The saturation field of a Heisenberg magnet on an infinite triangular tube

Site i has spin sᵢ and spin vector Sᵢ (ħ = 1). H is the sum of h over all shifts of the site numbers by multiples of 3. When −BΣᵢ Sᵢᶻ is added, the fully polarized state is a ground state exactly when B ≥ B*. Enclose B* for
  (a) h = S₁·S₂ + S₁·S₃ + S₁·S₄ + S₂·S₃ + S₂·S₅ + S₃·S₆, with all spins 3/2
  (b) h = 2S₁·S₂ + 2S₁·S₃ + S₁·S₄ + 2S₂·S₃ + S₂·S₅ + S₃·S₆, with all spins 1/2
  (c) h = 2S₁·S₂ + 2S₁·S₃ + 2S₁·S₄ + S₂·S₃ + 2S₂·S₅ + 2S₃·S₆, with all spins 1
  (d) h = S₁·S₂ + S₁·S₃ + 2S₁·S₄ + S₂·S₃ + 2S₂·S₅ + 2S₃·S₆, with all spins 1/2

(a) Put nᵢ = sᵢ − Sᵢᶻ ≥ 0 and let J be the couplings. Counted from the polarized state, the energy is Σ Jnᵢnⱼ + Σ (B − Σⱼ Jsⱼ)nᵢ plus the transverse exchange. With |A|² = A†A, that exchange is the cross part of W/2, where
  W = |S₁⁺ + S₄⁺|² + |S₂⁺ + S₅⁺|² + |S₃⁺ + S₆⁺|² + |S₁⁺ + S₂⁺ + S₃⁺|² + translates.
The rest of W is Σ κᵢSᵢ⁻Sᵢ⁺, and Sᵢ⁻Sᵢ⁺ = nᵢ(2sᵢ + 1 − nᵢ) ≤ 2sᵢnᵢ. Both W and Σ Jnᵢnⱼ are nonnegative and can be dropped. So no number of flips lowers the energy once B ≥ Σⱼ Jsⱼ + κᵢsᵢ at every site:
site | Σⱼ Jsⱼ | κᵢ | field
1 | 6 | 1 + 1 + 1 = 3 | 21/2
2 | 6 | 1 + 1 + 1 = 3 | 21/2
3 | 6 | 1 + 1 + 1 = 3 | 21/2
So B* ≤ 21/2.

One magnon, made by Σ uᵢSᵢ⁻, lowers the energy if B < Σ Jsᵢsⱼ(uᵢ − uⱼ)²/Σ sᵢuᵢ². With u = (2, −1, −1), changing sign from cell to cell,
  B* ≥ [(9/2)·3² + (9/4)·4² + (9/2)·2²]/[(3/2)·2² + 3·1²] = 21/2 = 10.5. The bounds meet, so B* = 21/2 = 10.5.

(b) Now
  W = |S₁⁺ + S₄⁺|² + |S₂⁺ + S₅⁺|² + |S₃⁺ + S₆⁺|² + 2|S₁⁺ + S₂⁺ + S₃⁺|² + translates.
It is enough that B reach these fields:
site | Σⱼ Jsⱼ | κᵢ | field
1 | 3 | 1 + 1 + 2 = 4 | 5
2 | 3 | 1 + 1 + 2 = 4 | 5
3 | 3 | 1 + 1 + 2 = 4 | 5
So B* ≤ 5.

With u = (0, −1, 1), changing sign from cell to cell,
  B* ≥ [1² + 2²]/[1²] = 5. The bounds meet, so B* = 5.

(c) Now
  W = (1/2)|S₁⁺ + 2S₂⁺|² + (1/2)|S₁⁺ + 2S₃⁺|² + 2|S₁⁺ + S₄⁺|² + 2|S₂⁺ + S₅⁺|² + 2|S₃⁺ + S₆⁺|² + |S₁⁺ + S₂⁺ + S₃⁺|² + translates.
It is enough that B reach these fields:
site | Σⱼ Jsⱼ | κᵢ | field
1 | 8 | 1/2 + 1/2 + 2 + 2 + 1 = 6 | 14
2 | 7 | 2 + 2 + 2 + 1 = 7 | 14
3 | 7 | 2 + 2 + 2 + 1 = 7 | 14
So B* ≤ 14.

With u = (2, −1, −1), changing sign from cell to cell,
  B* ≥ [4·3² + 2·4² + 4·2²]/[2² + 2·1²] = 14. The bounds meet, so B* = 14.

(d) Now
  W = 2|S₁⁺ + S₄⁺|² + 2|S₂⁺ + S₅⁺|² + 2|S₃⁺ + S₆⁺|² + |S₁⁺ + S₂⁺ + S₃⁺|² + translates.
It is enough that B reach these fields:
site | Σⱼ Jsⱼ | κᵢ | field
1 | 3 | 2 + 2 + 1 = 5 | 11/2
2 | 3 | 2 + 2 + 1 = 5 | 11/2
3 | 3 | 2 + 2 + 1 = 5 | 11/2
So B* ≤ 11/2.

With u = (−1, 0, 1), changing sign from cell to cell,
  B* ≥ [(1/2)·1² + (5/4)·2²]/[1²] = 11/2 = 5.5. The bounds meet, so B* = 11/2 = 5.5.